Smearing bounds for an electron gas in four bands

Point charges Z fill space on a rigid background of charge density −3/(4πr_s³), with Coulomb forces, in Hartree units. We bound the ground-state energy per particle, ε, at r_s = 0.2, 1, 8 and 20.

Species | Fixed share | Z | Principal masses | Statistics
A | 0.3 | 1 | 1, 1, 2 | Fermi, eight flavours
B | 0.4 | 1 | 2, 2, 40 | Fermi, four flavours
C | 0.2 | 1 | 5, 5, 100 | Fermi, twelve flavours
D | 0.1 | 1 | 8 | Fermi, two flavours

Bounds are rounded outwards (lower ones down, upper ones up), and each species' trial energy is rounded up. Gaps come from the printed numbers.

Following Lieb and Narnhofer, smear each charge over a radius R, with a share Q(y) of it within yR. By Newton's theorem that lowers the repulsion, and with the self-energies Z²α/R added the electrostatic energy is positive. Here α = (1 + ∫₀¹Q²/y² dy)/2. The background costs ZβR²/(2r_s³) more, with β = ∫₀¹y² dQ. The best R = r_s∛(Zα/β) bounds the potential energy by −cZ^(5/3)/r_s, where c = (3/2)∛(α²β).

(a) The density ∝ y³(1 + 3y)(1 − y⁵) has Q = (154/235)y⁶ + (396/235)y⁷ − (84/235)y¹¹ − (231/235)y¹², so Q²/y² = (23716/55225)y¹⁰ + (121968/55225)y¹¹ + (156816/55225)y¹² − (25872/55225)y¹⁵ − (137676/55225)y¹⁶ − (182952/55225)y¹⁷ + (7056/55225)y²⁰ + (38808/55225)y²¹ + (53361/55225)y²². Then 2α = 1 + 2156/55225 + 10164/55225 + 156816/717925 − 1617/55225 − 137676/938825 − 10164/55225 + 336/55225 + 1764/55225 + 53361/1270175 = 13042617/11228347, and β = 231/470 + 308/235 − 924/3055 − 198/235 = 803/1222. So ∛(α/β) = 0.9597 and c ≤ 0.9078.

(b) The density ∝ y(1 + 4y²)(1 − y²)² has Q = (30/13)y⁴ + (40/13)y⁶ − (105/13)y⁸ + (48/13)y¹⁰, so Q²/y² = (900/169)y⁶ + (2400/169)y⁸ − (4700/169)y¹⁰ − (5520/169)y¹² + (14865/169)y¹⁴ − (10080/169)y¹⁶ + (2304/169)y¹⁸. Then 2α = 1 + 900/1183 + 800/507 − 4700/1859 − 5520/2197 + 991/169 − 10080/2873 + 2304/3211 = 224714624/163924761, and β = 20/13 + 30/13 − 84/13 + 40/13 = 6/13. So ∛(α/β) = 1.141 and c ≤ 0.9012.

(c) The density ∝ y(1 + 2y³)(1 − y⁴) has Q = (154/141)y⁴ + (176/141)y⁷ − (77/141)y⁸ − (112/141)y¹¹, so Q²/y² = (23716/19881)y⁶ + (54208/19881)y⁹ − (23716/19881)y¹⁰ + (30976/19881)y¹² − (61600/19881)y¹³ + (5929/19881)y¹⁴ − (39424/19881)y¹⁶ + (17248/19881)y¹⁷ + (12544/19881)y²⁰. Then 2α = 1 + 3388/19881 + 27104/99405 − 2156/19881 + 30976/258453 − 4400/19881 + 5929/298215 − 39424/337977 + 8624/178929 + 1792/59643 = 240155168/197716545, and β = 308/423 + 1232/1269 − 308/705 − 1232/1833 = 48664/82485. So ∛(α/β) = 1.010 and c ≤ 0.9023.

The uniform ball has α = β = 3/5 and c = 9/10, the best of these. Ideal Fermi seas, with the masses' geometric mean, bound the kinetic energy by (0.3 × 0.15597 + 0.4 × 0.069608 + 0.2 × 0.0084324 + 0.1 × 0.029757)/r_s² = 0.079296/r_s². From above, fermions take the best of a Fermi sea, a polarized one and a polarized determinant of Gaussians on a bcc lattice. The species are either mixed but independent, or apart in neutral domains, and the table has each one's energy per particle.

r_s | 0.2 | 1 | 8 | 20
ε ≥, (a) | −2.557 | −0.8286 | −0.1123 | −0.04520
ε ≥, (b) | −2.524 | −0.8220 | −0.1115 | −0.04487
ε ≥, (c) | −2.530 | −0.8231 | −0.1116 | −0.04492
ε ≥, uniform balls | −2.518 | −0.8208 | −0.1113 | −0.04481
A mixed | 2.944 (sea) | −0.0352 (sea) | −0.0419 (crystal) | −0.02159 (crystal)
B mixed | 0.618 (sea) | −0.1809 (polarized) | −0.0580 (crystal) | −0.02679 (crystal)
C mixed | −0.406 (sea) | −0.2772 (crystal) | −0.0545 (crystal) | −0.02342 (crystal)
D mixed | −0.319 (sea) | −0.2489 (crystal) | −0.0445 (crystal) | −0.01891 (crystal)
ε ≤, mixed | 1.018 | −0.1632 | −0.0511 | −0.02376
A apart | 7.273 (sea) | 0.0625 (sea) | −0.0519 (crystal) | −0.02951 (crystal)
B apart | 1.683 (sea) | −0.1764 (sea) | −0.0733 (crystal) | −0.03498 (crystal)
C apart | −0.439 (sea) | −0.3543 (polarized) | −0.0874 (crystal) | −0.03858 (crystal)
D apart | 1.163 (sea) | −0.3662 (crystal) | −0.0885 (crystal) | −0.03884 (crystal)
ε ≤, apart | 2.884 | −0.1592 | −0.0712 | −0.03444
best gap/(0.9/r_s) | 79% | 73% | 36% | 23%